An electron in a spherical shell with a metal core and a Robin wall: local-energy bounds

In effective atomic units, H = −½∇² − 1/(r² − 4) acts in the 3D continuum region 2 < r < 4, with ψ = 0 at r = 2 and ∂ψ/∂r = −ψ at r = 4. The potential is the attraction to the electron's image in a grounded metal core. Bound E, the lowest level with ℓ = 0, from both sides. Levels are counted within that sector.

Bounds are rounded outwards (lower ones down, upper ones up). Gaps come from the printed numbers.

Put r = 2 + 2x and write the radial function as f(x)/r. On 0 < x < 1,
  Hf = [−(2x + x²)f″ − 2f]/(16x + 8x²).
The boundary conditions are f(0) = 0 and f′(1) = −(3/2)f(1). If f > 0 inside, E lies between the extremes of the local energy e = Hf/f (Barta). For e to stay finite, f needs f″(0) = −f′(0).

For f = a₀ + a₁x + a₂x² + a₃x³ that means a₀ = 0, a₁ + 2a₂ = 0 and 3a₀ + 5a₁ + 7a₂ + 9a₃ = 0, so f = 6x − 3x² − x³ = x(6 − 3x − x²). Then e = (3 + x)/(12 − 5x² − x³), which is least at x = 0 and greatest at x = 1, so 0.25 ≤ E ≤ 2/3.

Degree 4 allows:
  f = x(34 − 17x − 13x² + 6x³) = 34x − 17x² − 13x³ + 6x⁴,
  f′ = 34 − 34x − 39x² + 24x³,
  f″ = −34 − 78x + 72x²,
  (16x + 8x²)·Hf = 224x² − 40x³ − 84x⁴,
  e = (56 − 10x − 21x²)/(136 − 86x² − 2x³ + 12x⁴).
Expand both polynomials in x^j(1 − x)^(4 − j):
j | numerator | denominator | ratio
0 | 56 | 136 | 0.4118
1 | 214 | 544 | 0.3934
2 | 285 | 730 | 0.3904
3 | 152 | 370 | 0.4108
4 | 25 | 60 | 0.4167
The denominators are positive, so f has no other zero and e is a weighted mean of the ratios. Rows 2 and 4 prove 0.3904 ≤ E ≤ 0.4167. Subdivision sharpens that to 0.3973 ≤ E ≤ 0.4167, with e least near x = 0.42.

Degree 8 does better:
  f = x(30638 − 15319x − 11371x² + 3791x³ + 1740x⁴ − 425x⁵ − 130x⁶ + 34x⁷) = 30638x − 15319x² − 11371x³ + 3791x⁴ + 1740x⁵ − 425x⁶ − 130x⁷ + 34x⁸,
  f′ = 30638 − 30638x − 34113x² + 15164x³ + 8700x⁴ − 2550x⁵ − 910x⁶ + 272x⁷,
  f″ = −30638 − 68226x + 45492x² + 34800x³ − 12750x⁴ − 5460x⁵ + 1904x⁶,
  (16x + 8x²)·Hf = 197728x² − 16x³ − 122674x⁴ − 12780x⁵ + 24520x⁶ + 1912x⁷ − 1972x⁸,
  e = (98864 − 8x − 61337x² − 6390x³ + 12260x⁴ + 956x⁵ − 986x⁶)/(245104 − 152244x² − 15156x³ + 29084x⁴ + 3560x⁵ − 2740x⁶ − 248x⁷ + 136x⁸).
Expand both polynomials in x^j(1 − x)^(8 − j):
j | numerator | denominator | ratio
0 | 98864 | 245104 | 0.40335531
1 | 790904 | 1960832 | 0.40335123
2 | 2706799 | 6710668 | 0.40335761
3 | 5161804 | 12797204 | 0.40335405
4 | 5980455 | 14826924 | 0.40335103
5 | 4295460 | 10649280 | 0.40335685
6 | 1859511 | 4610136 | 0.40335274
7 | 440820 | 1092876 | 0.40335775
8 | 43359 | 107496 | 0.40335454
Rows 4 and 7, rounded outwards, prove 0.40335102 ≤ E ≤ 0.40335775. Subdivision sharpens that to 0.40335401 ≤ E ≤ 0.40335559, with e least near x = 0.11.

The next level in the sector is Δ ≈ 2.43 higher. Polynomials fitted to flatten e about a numerical solution's energy, checked exactly, give:
degree | lower | upper | gap/Δ | seconds
5 | 0.3995 | 0.4071 | 0.0031 | 0.009
7 | 0.403330 | 0.403380 | 2.1e-5 | 0.01
9 | 0.40335452 | 0.40335472 | 8.2e-8 | 0.02

At E ≈ 0.4034 the eigenfunction's series begins x − 0.5x² − 0.371x³ + 0.124x⁴ + 0.0569x⁵, and f/30638 begins x − 0.5x² − 0.371x³ + 0.124x⁴ + 0.0568x⁵. The printed f of degree 8 has ⟨r⟩ ≈ 3.256, against 3.256 for the eigenfunction (both uncertified). Its bounds are 6.5e-7 Δ apart, while its mean energy agrees with E to 1e-8 Δ.

The sector's lowest level of H + gr² is concave in g, with slope ⟨r²⟩. Local-energy bounds put it above 0.4141416 at g = 0.001, above 0.3925614 at g = −0.001 and below 0.4033547 at g = 0. The two chords give 10.7869 ≤ ⟨r²⟩ ≤ 10.7933.